Quantum Max Cut on a graph with 7 vertices and 10 edges

On 7 qubits, hᵢⱼ = (1 − SWAPᵢⱼ)/2 projects on a singlet. Bound the top eigenvalue λ of Σ hᵢⱼ over the 10 edges 1–2, 1–3, 2–3, 2–6, 3–4, 3–6, 4–5, 4–7, 5–6, 6–7.

Bounds are rounded outwards (lower ones down, upper ones up). Percentages come from the printed bounds, and the share of λ that the matching achieves is rounded down.

Any state's score bounds λ from below. A maximum cut, {1,4,6} | {2,3,5,7}, misses 2–3, and scores 9/2 as a product state. Singlets on the matching 1–3, 4–7, 5–6 leave 1/4 on the other edges, and score 3 + 7/4 = 4.75.

From above, a star of d edges has Σh ≤ (d+1)/2, so the positive parts of 2⟨h⟩ − 1 form a fractional matching. Its dual, yᵢ + yⱼ ≥ 1 with y = 1/2 on every vertex, gives λ ≤ (10 + 3.5)/2 = 6.75.

Squares of Hermitian operators are nonnegative, and expand by h² = h and {hᵢⱼ, hᵢₖ} = (hᵢⱼ + hᵢₖ − hⱼₖ)/2.
  (2 − (h₃₄ + h₄₅ + h₄₇))² = 4 − 2(h₃₄ + h₄₅ + h₄₇) − 0.5(h₃₅ + h₃₇ + h₅₇), weight 15
  (5 − 2(h₂₆ + h₃₆ + h₅₆ + h₆₇))² = 25 − 10(h₂₆ + h₃₆ + h₅₆ + h₆₇) − 2(h₂₃ + h₂₅ + h₂₇ + h₃₅ + h₃₇ + h₅₇), weight 3
  (3 − 2(h₁₂ + h₁₃ + h₂₃))² = 9 − 6(h₁₂ + h₁₃ + h₂₃), weight 5
The weighted sum is ≥ 0, with constant 15×4 + 3×25 + 5×9 = 180. Dropping non-edges, each coefficient of −h should reach 30:
  1–2: 5×6 = 30
  1–3: 5×6 = 30
  2–3: 3×2 + 5×6 = 36
  2–6: 3×10 = 30
  3–4: 15×2 = 30
  3–6: 3×10 = 30
  4–5, 4–7: 15×2 = 30
  5–6, 6–7: 3×10 = 30
So λ ≤ 180/30 = 6.

Diagonalization certifies 5.89759 ≤ λ ≤ 5.89760. Measured from the lower end, the stars are 14% off and these squares 1.7%. At level k of a hierarchy, a semidefinite program finds the best sum of squares of degree-k polynomials in Paulis or swaps:
  Pauli level 1 (16 moments): λ ≤ 8.5001, 44% off
  swap level 1 (81 moments): λ ≤ 5.9066, 0.15% off
  Pauli level 2 (81 moments): λ ≤ 5.8996, 0.034% off
  swap level 2 (141 moments, 0.7 s): λ ≤ 5.89760, <0.001% off

Uncertified ⟨h⟩ at swap level 1 (in brackets, the top eigenstate), for one edge of each symmetry class: 0.84 (0.85) on 1–2, 0.60 (0.58) on 1–3, 0.04 (0.04) on 2–3, 0.56 (0.55) on 2–6, 0.64 (0.64) on 3–4, 0.61 (0.62) on 3–6, 0.68 (0.68) on 4–5, 0.64 (0.63) on 5–6.

Total spin 7/2 scores 0. For each lower total spin S, the top eigenvalue, and its bound from swap level 1 with ⟨hS²⟩ = S(S+1)⟨h⟩ imposed:
  S = 5/2, irrep [6,1], dimension 7 − 1 = 6: x/2 ≈ 2.942, where x⁴ − 15x³ + 78x² − 160x + 98 = 0; bound 2.943
  S = 3/2, irrep [5,2], dimension 21 − 7 = 14: 4.834; bound 4.879
  S = 1/2, irrep [4,3], dimension 35 − 21 = 14: 5.898; bound 5.905
Only S = 1/2 has a bound reaching λ.

By the printed squares alone, the matching achieves 4.75/6 ≥ 79.1% of λ.